Ground state of 5 particles with the Yukawa repulsion exp(−2r)/r on a spherical cap

5 identical classical particles lie on the part z ≥ 1/2 of the sphere ρ² + z² = 1 (ρ is the distance from the z axis). Each of the 10 pairs adds v = exp(−2r)/r, with r the straight-line distance. Enclose the lowest energy E₀ over all configurations.

Bounds are rounded outwards (lower ones down, upper ones up). Gaps come from the printed bounds.

The tangent in r² at r = 1.37 gives v ≥ 0.13526 − 0.046959r² (rounded outwards). All points lie in a ball of squared radius 0.75, so Σ_pairs r² ≤ 18.75, and E₀ ≥ 0.472. A regular 5-gon at ρ = 0.86 has the distances 1.011, 1.636. Unrounded, they give v = 0.13095, 0.023196, so E₀ ≤ 0.7708.

The best of 600 numerical descents (point group D5h), with its particles grouped by place on the meridian, and with distances and energies from the unrounded positions:
particles | ρ | z | azimuths φ (°) | nearest r | Σv within
5 | 0.866 | 0.5 | 0 72 144 216 288 | 1.018 | 0.7536292
The total, verified and rounded up, gives E₀ ≤ 0.753630.

Let K(x, x′) = Σ_m K_m(s, s′) cos m(φ − φ′), s being the place on the meridian. If each K_m is a positive semidefinite form in a few functions of s, then Σ_ij K, with i = j included, is a sum of squares. Subtracting it and sharing the one-body terms among the pairs gives E₀ ≥ 10 min [v − 2K(x, x′) + W(x) + W(x′)] with W = −K(x, x)/4. With functions adapted to the trial configuration above, a semidefinite program picks K at sampled positions, and the minimum is then bounded rigorously on small cells that cover all positions. Its dual, the relaxed optimum, is a pair distribution that no configuration need have. The table gives its (uncertified) particle count and mean z. Gaps are relative to 5a|v′(a)| = 1.94, with a = 1.02 the median nearest distance.
functions for m = 0, 1, … | relaxed optimum | lower bound | gap | seconds
2 1 | 5 at 0.5 | 0.471 | 15% | 5.0
3 1 1 1 | 5 at 0.5 | 0.753573 | 0.0029% | 5.0

A harmonic costs nothing on a thin ring where its own sum vanishes. On the trial's largest row, the unrounded angles give Σ_ij cos m(φ − φ′) = 0 for m = 1 to 3. Most of the best kernel's gap of 5.7×10⁻⁵ is lost in passing from sampled positions to whole cells.

In all, 0.753573 ≤ E₀ ≤ 0.753630, a gap of 0.0029% against the tangent's 15%.